Choosing moments to bound the energy of a ring of 9 sites with bonds to first and second neighbours in the attractive Hubbard model

The nine sites have one orbital each, and the 18 bonds are 1–2–…–9, 1–3, 1–8, 1–9, 2–4, 2–9, 3–5, 4–6, 5–7, 6–8 and 7–9. The Hamiltonian is H = −t Σ hᵢⱼ + U Σ nᵢ↑nᵢ↓, where hᵢⱼ = Σσ (c†ᵢσ cⱼσ + h.c.) hops along a bond. Here t = 1 and U = −4, so energies are in units of t.

E₀ is the lowest energy of this finite lattice model with five electrons. Which of 11 families of constraints raise a lower bound on it most cheaply?

Bounds are rounded outwards (lower ones down, upper ones up). Unless stated otherwise, gaps and percentages come from the printed numbers.

The one-electron levels are −4, −1.879 (twice), 0.347 (twice), 1.532 (twice) and 2 (twice), so five free electrons leave an open shell, with three in the two orbitals at −1.879, at a total of −13.64. With the interaction, the best determinant found gives E₀ ≤ −16.354, and a Lanczos vector of spin 1/2 over 3024 determinants gives E₀ ≤ −17.329. Their difference, 0.975, serves as the correlation energy.

A ground state chosen with total Sᶻ = ½ makes the matrix ⟨A†B⟩ positive semidefinite for A, B in any list of operators, and has ⟨A†(Σnᵢ − 5)⟩ = ⟨A†(Sᶻ − ½)⟩ = 0, so the least ⟨H⟩ under these conditions is a lower bound. The first list has 1, cᵢσ, nᵢ, nᵢ↑nᵢ↓, cᵢ↑cᵢ↓, the spins Sᵢ and their adjoints. Operators that lead to an impossible sector are set to annihilate the state. Averaging over the 18 permutations of the sites that preserve H leaves 43 unknown moments, and the bound is −21.639, which up to rounding is the free value plus U for two pairs. No state has the optimal moments found. They make site 1 empty, single and double with probabilities p₀ = 0.667, p₁ = 0.111 and p₂ = 0.222, for which Cauchy–Schwarz limits √(⟨h₁₂⟩² + ⟨h₁₃⟩² + ⟨h₁₈⟩² + ⟨h₁₉⟩²) to √(8p₁)(√p₀ + √p₂) = 1.21, yet they have √(0.955² + 0.560² + 0.560² + 0.955²) = 1.57.

At site 1 the equations of motion are
  [c₁↑, H] = −c₂↑ − c₃↑ − c₈↑ − c₉↑ − 4n₁↓c₁↑,
  [n₁↓c₁↑, H] = −4n₁↓c₁↑ − (n₁↓c₂↑ − S⁻₁c₂↓ + c†₂↓c₁↑c₁↓) − (n₁↓c₃↑ − S⁻₁c₃↓ + c†₃↓c₁↑c₁↓) − (n₁↓c₈↑ − S⁻₁c₈↓ + c†₈↓c₁↑c₁↓) − (n₁↓c₉↑ − S⁻₁c₉↓ + c†₉↓c₁↑c₁↓).
They suggest some of these 11 candidates, each taken together with adjoints, spin-rotated images and i ↔ j:
- Hubbard operators: nᵢ↓cᵢ↑ on the 9 sites
- singlet pairs: cᵢ↑cⱼ↓ − cᵢ↓cⱼ↑ on the 18 bonds
- triplet pairs: cᵢ↑cⱼ↑ on the 18 bonds
- spin-dressed electrons: Sᶻᵢcⱼ↑ + S⁻ᵢcⱼ↓ on the 18 bonds
- charge-dressed electrons: nᵢcⱼ↑ on the 18 bonds
- pair-dressed holes: c†ⱼ↓cᵢ↑cᵢ↓ on the 18 bonds
- electron triples: cᵢ↑cᵢ↓cⱼ↑ on the 18 bonds
- assisted hops: Σσ (nᵢ,−σ − ½)c†ᵢσ cⱼσ on the 18 bonds
- distant pair dressings: c†ₖ↓cᵢ↑cᵢ↓ on the 18 pairs i, k two bonds apart
- distant hops: c†ᵢσ cₖσ′ on the 18 pairs i, k two bonds apart
- three-site density matrices: ρ ⪰ 0 on the 36 connected triples

Each round tries every candidate left. The table gives the share of the remaining gap that it closes, and in brackets the moments that it adds. Of those that close at least 2% and a third of the round's largest share, the best per added moment is kept. A row ends when its family is kept. We stop after six rounds. Figures for sets whose bounds aren't printed use unrounded values.

candidate | round 1 | round 2 | round 3 | round 4 | round 5 | round 6
Hubbard operators | 75% (16)
singlet pairs | 0% (23) | 0% (21) | 0% (21) | 0% (16) | 0% (13) | 1% (9)
triplet pairs | 0% (47) | 0% (45) | 0% (45) | 0% (41) | 0% (39) | <0.1% (27)
spin-dressed electrons | 50% (121) | 16% (138) | 23% (225) | 29% (314) | 34% (388) | 30% (322)
charge-dressed electrons | 0% (111) | 32% (125)
pair-dressed holes | 0% (106) | 21% (130) | 50% (207)
electron triples | 0% (109) | 0% (101) | 1% (85) | 8% (48) | 7% (0) | 2% (0)
assisted hops | 49% (139) | 0% (129) | 1% (120) | 0% (110) | 0% (110) | 0% (71)
distant pair dressings | 0% (106) | 10% (130) | 25% (223) | 26% (275)
distant hops | 0% (168) | 0% (164) | 1% (146) | 1% (146) | 1% (120) | 1% (113)
three-site density matrices | 68% (373) | 40% (357) | 27% (304) | 20% (257) | 22% (248)

round | added | moments | largest block | seconds for the kept set | E₀ ≥ | gap/correlation energy
1 | Hubbard operators | 59 | 14 | 0.04 | −18.387 | 109%
2 | charge-dressed electrons | 184 | 28 | 0.2 | −18.045 | 73%
3 | pair-dressed holes | 391 | 46 | 0.5 | −17.689 | 37%
4 | distant pair dressings | 666 | 64 | 1.9 | −17.597 | 27%
5 | three-site density matrices | 914 | 64 | 3.7 | −17.539 | 22%
6 | spin-dressed electrons | 1236 | 82 | 7.0 | −17.476 | 15%

The charge-dressed electrons work together with the Hubbard operators: they raise the bound by under 0.001 in round 1, but by 0.342 in round 2. Once the Hubbard operators are in, the gain from three-site density matrices falls from 2.917 to 0.421. Leaving one family out of the final set multiplies its gap by 3.4 (Hubbard operators), 1.59 (charge-dressed electrons), 1.89 (pair-dressed holes), 1.41 (distant pair dressings), 1.21 (three-site density matrices) and 1.43 (spin-dressed electrons).

Here are some uncertified moments of the optima found, beside the symmetry-averaged trial state's. Spin correlations are left out where the energy needn't fix them yet.

moment | round 1 | round 2 | round 6 | trial state
⟨n₁↑n₁↓⟩ | 0.162 | 0.153 | 0.139 | 0.132
⟨h₁₂⟩ | 0.832 | 0.832 | 0.849 | 0.870
⟨h₁₃⟩ | 0.563 | 0.562 | 0.534 | 0.528
⟨S₁·S₂⟩ | – | – | −0.047 | −0.048
⟨S₁·S₃⟩ | – | – | −0.021 | −0.021

With the multipliers checked in interval arithmetic, the families kept give −17.476 ≤ E₀ ≤ −17.329. For other values of U, here is the bracket with the first list and Hubbard operators, and the share of it that one more family closes.

U | −8 | −2 | 1 | 2 | 4 | 8 | 16
E₀ ≤ | −22.961 | −15.219 | −13.027 | −12.516 | −11.736 | −10.786 | −9.929
E₀ ≥ | −24.802 | −15.688 | −13.136 | −12.841 | −12.484 | −12.055 | −11.664
singlet pairs | 0% | 0% | 0% | 0% | 0% | 0% | 0%
triplet pairs | 0% | 0% | 0% | 0% | 0% | 0% | 0%
spin-dressed electrons | 11% | 20% | 45% | 51% | 56% | 56% | 56%
charge-dressed electrons | 34% | 36% | 22% | 25% | 30% | 31% | 33%
pair-dressed holes | 23% | 30% | 47% | 42% | 31% | 21% | 14%
electron triples | 0% | 0% | 0% | 0% | 0% | 0% | 0%
assisted hops | 0% | 0% | 0% | 0% | 0.1% | 4% | 11%
distant pair dressings | 9% | 24% | 27% | 21% | 14% | 7% | 3%
distant hops | 0% | 0% | 0% | 0% | 0% | 0% | 0%
three-site density matrices | 44% | 44% | 35% | 40% | 44% | 44% | 43%